Where Temple's bound loses for ¹A′, ³A′ and ³A″ in He₂H³⁺ (isosceles triangle with apex angle 150°, R = 1.25 bohr)

Two electrons move in the continuum around fixed nuclei: He(1) and H are each a distance R from He(2), at an angle of 150°, where R = 1.25. In atomic units Ĥ = h₁ + h₂ + 1/r₁₂, with h = −∇²/2 − 2/r_He(1) − 2/r_He(2) − 1/r_H. Energies omit the nuclear repulsion, 2/1.25 + 4/1.25 + 2/2.415 ≈ 5.628. The point group is Cs, with He(1) at (0.97, 0, 0), He(2) at (−0.27, −0.16, 0) and H at (−1.42, 0.32, 0). In each of the sectors ¹A′ (totally symmetric), ³A′ and ³A″ (transforming like z), the levels are E₀ ≤ E₁ ≤ …, with each multiplet counted once. How is a trial function's residual spread over kinetic energy, and what does weighting it gain?

Bounds are rounded outwards (lower ones and ρ down, upper ones up), and gaps and percentages come from the printed numbers. Gaps, w and w·m are rounded up, and shares of ‖r‖² down.

Certified lower bounds on the levels of h include −4.596 (1a′), −3.427 (2a′), −2.263 (3a′), −2.126 (1a″), −2.007 (4a′), −1.376 (2a″) and −1.197 (3a″). Their sums bound the levels of Ĥ, as the repulsion is positive. Bazley's projection, 1/r₁₂ ≥ (Q r₁₂ Q)⁻¹ with Q spanned by the pairs of 37 orbitals, restores part of it:

sector | some low configurations without repulsion | Bazley's E₀ ≥ | Bazley's E₁ ≥
¹A′ | (1a′)² −9.192, 1a′ 2a′ −8.023, 1a′ 3a′ −6.859 | −8.166 | −6.951
³A′ | 1a′ 2a′ −8.023, 1a′ 3a′ −6.859, 1a′ 4a′ −6.603 | −7.351 | −6.274
³A″ | 1a′ 1a″ −6.722, 1a′ 2a″ −5.972, 1a′ 3a″ −5.793 | −6.116 | −5.523

For a normalized ψ of K symmetrized correlated Gaussians, λ = ⟨Ĥ⟩ is an upper bound and r = (Ĥ − λ)ψ is the residual. If λ < ρ ≤ E₁, then (Ĥ − E₀)(Ĥ − ρ) ≥ 0, which gives Temple's E₀ ≥ λ − ‖r‖²/(ρ − λ). Even with half its kinetic energy, h is certified to stay above −6.8. So with T the electrons' kinetic energy and any s > 0, Ĥ + c ≥ (T + s)/2 for c = 13.6 + s/2. Dividing the product by Ĥ + c discounts the residual's short wavelengths, and gives the weighted bound E₀ ≥ λ − μ(ρ + c)/(ρ − λ) for a certified μ ≥ 2⟨r|(T + s)⁻¹|r⟩. Both norms are rounded up far enough to cover the rounding of λ.

Both norms come from m(t) = ⟨r|exp(−tT)|r⟩, in which kinetic energies above about 1/t are damped: ‖r‖² = m(0), and μ must be at least 2∫exp(−st)m(t)dt over t > 0. That integrand is convex, so trapezoids overestimate it, and any μ ≥ Σ w·m will do. The weight w is exp(−st) times the lengths of the intervals beside t, with 2/s for the unbounded one. Each sector's first table has m for several bases, and that sum for the largest, all rounded up. Its second compares some smaller bases' gaps with their error, estimated by the height δ of their λ above the best one.

¹A′ has ρ = −6.951, s = 2 and c = 14.6:

t | m, K = 16 | m, K = 64 | m, K = 256 | w | w·m
0 | 3.58 | 0.860 | 0.131 | 5.00×10⁻⁶ | 6.55×10⁻⁷
5×10⁻⁶ | not computed | not computed | 0.00832 | 2.00×10⁻⁵ | 1.67×10⁻⁷
2×10⁻⁵ | not computed | not computed | 0.00323 | 9.50×10⁻⁵ | 3.07×10⁻⁷
0.0001 | not computed | 0.106 | 0.00102 | 0.000480 | 4.90×10⁻⁷
0.0005 | 1.08 | 0.0369 | 0.000365 | 0.00190 | 6.94×10⁻⁷
0.002 | 0.457 | 0.0135 | 0.000145 | 0.00947 | 1.38×10⁻⁶
0.01 | 0.159 | 0.00366 | 4.32×10⁻⁵ | 0.0471 | 2.04×10⁻⁶
0.05 | 0.0312 | 0.000688 | 8.04×10⁻⁶ | 0.172 | 1.39×10⁻⁶
0.2 | 0.00471 | 9.64×10⁻⁵ | 1.11×10⁻⁶ | 0.637 | 7.08×10⁻⁷
1 | 0.000341 | 8.41×10⁻⁶ | 5.76×10⁻⁸ | 0.244 | 1.41×10⁻⁸

The sum is at most 7.85×10⁻⁶. With μ = 7.85×10⁻⁶ and λ = −8.1083968 the gap is 7.85×10⁻⁶·7.649/1.1573968 ≤ 0.0000519, against Temple's 0.131/1.1573968 ≤ 0.114. So E₀ ∈ [−8.1084487, −8.1083968].

K | λ | δ | ‖r‖² | μ | Temple gap/δ | weighted gap/δ
4 | −7.981 | 0.127 | 8.56 | 0.247 | 65 | 14
8 | −8.065 | 0.0434 | 5.88 | 0.0955 | 122 | 15
16 | −8.098 | 0.0104 | 3.58 | 0.0242 | 300 | 16
32 | −8.1064 | 0.00200 | 2.01 | 0.00494 | 870 | 16
64 | −8.10815 | 0.000247 | 0.860 | 0.000691 | 3009 | 18

³A′ has ρ = −6.274, s = 2 and c = 14.6:

t | m, K = 16 | m, K = 64 | m, K = 256 | w | w·m
0 | 3.78 | 0.831 | 0.120 | 5.00×10⁻⁶ | 6.00×10⁻⁷
5×10⁻⁶ | not computed | not computed | 0.00672 | 2.00×10⁻⁵ | 1.35×10⁻⁷
2×10⁻⁵ | not computed | not computed | 0.00264 | 9.50×10⁻⁵ | 2.51×10⁻⁷
0.0001 | not computed | 0.109 | 0.000920 | 0.000480 | 4.42×10⁻⁷
0.0005 | 1.08 | 0.0404 | 0.000353 | 0.00190 | 6.71×10⁻⁷
0.002 | 0.416 | 0.0126 | 0.000150 | 0.00947 | 1.43×10⁻⁶
0.01 | 0.137 | 0.00301 | 4.57×10⁻⁵ | 0.0471 | 2.16×10⁻⁶
0.05 | 0.0336 | 0.000574 | 8.33×10⁻⁶ | 0.172 | 1.44×10⁻⁶
0.2 | 0.00525 | 7.31×10⁻⁵ | 1.05×10⁻⁶ | 0.637 | 6.69×10⁻⁷
1 | 0.000233 | 4.09×10⁻⁶ | 5.98×10⁻⁸ | 0.244 | 1.46×10⁻⁸

The sum is at most 7.82×10⁻⁶. With μ = 7.82×10⁻⁶ and λ = −7.3302810 the gap is 7.82×10⁻⁶·8.326/1.0562810 ≤ 0.0000617, against Temple's 0.120/1.0562810 ≤ 0.114. So E₀ ∈ [−7.3303427, −7.3302810].

K | λ | δ | ‖r‖² | μ | Temple gap/δ | weighted gap/δ
4 | −7.190 | 0.140 | 8.58 | 0.230 | 67 | 15
8 | −7.282 | 0.0483 | 6.45 | 0.0959 | 132 | 16
16 | −7.319 | 0.0113 | 3.78 | 0.0236 | 320 | 17
32 | −7.3284 | 0.00188 | 2.11 | 0.00438 | 1064 | 18
64 | −7.33005 | 0.000231 | 0.831 | 0.000621 | 3406 | 21

³A″ has ρ = −5.523, s = 5 and c = 16.1:

t | m, K = 16 | m, K = 64 | m, K = 256 | w | w·m
0 | 1.96 | 0.536 | 0.0918 | 2.00×10⁻⁵ | 1.84×10⁻⁶
2×10⁻⁵ | not computed | not computed | 0.00671 | 0.000100 | 6.71×10⁻⁷
0.0001 | not computed | 0.0837 | 0.00275 | 0.000480 | 1.32×10⁻⁶
0.0005 | 0.588 | 0.0322 | 0.00120 | 0.00190 | 2.28×10⁻⁶
0.002 | 0.212 | 0.0125 | 0.000580 | 0.00941 | 5.46×10⁻⁶
0.01 | 0.0838 | 0.00343 | 0.000220 | 0.0457 | 1.01×10⁻⁵
0.05 | 0.0236 | 0.000742 | 5.94×10⁻⁵ | 0.148 | 8.80×10⁻⁶
0.2 | 0.00361 | 0.000116 | 1.03×10⁻⁵ | 0.203 | 2.10×10⁻⁶

The sum is at most 3.26×10⁻⁵. With μ = 3.26×10⁻⁵ and λ = −6.100042 the gap is 3.26×10⁻⁵·10.577/0.577042 ≤ 0.000598, against Temple's 0.0918/0.577042 ≤ 0.160. So E₀ ∈ [−6.100640, −6.100042].

K | λ | δ | ‖r‖² | μ | Temple gap/δ | weighted gap/δ
1 | −5.644 | 0.456 | 4.74 | 0.430 | 86 | 82
2 | −5.843 | 0.257 | 4.93 | 0.230 | 60 | 30
4 | −6.014 | 0.0860 | 4.63 | 0.114 | 110 | 29
8 | −6.072 | 0.0280 | 3.21 | 0.0393 | 209 | 27
32 | −6.0988 | 0.00124 | 0.934 | 0.00229 | 1308 | 34

At most 2.72 m(t) of ‖r‖² can lie at kinetic energies T < 1/t, so the rest lies higher. That share is shown for the largest basis, using a lower bound on its ‖r‖². The table also gives the factors by which the error and the two norms fall as K grows, and the enclosure's width relative to the ionization energy (the ion's ground energy, from a separate trial function, less this level's upper bound: −4.592 + 8.108 = 3.516 for ¹A′, −4.592 + 7.330 = 2.738 for ³A′, −4.592 + 6.100 = 1.508 for ³A″).

sector | share of ‖r‖² | K | δ falls by | μ by | ‖r‖² by | width | seconds for the largest basis
¹A′ | 1 − 2.72·0.00832/0.130 ≥ 82% at T > 200000 | 16 → 64 | 42 | 35 | 4.2 | 0.0015% | 49
³A′ | 1 − 2.72·0.00672/0.119 ≥ 84% at T > 200000 | 16 → 64 | 49 | 38 | 4.5 | 0.0023% | 44
³A″ | 1 − 2.72·0.00671/0.0916 ≥ 80% at T > 50000 | 4 → 32 | 69 | 50 | 5.0 | 0.040% | 63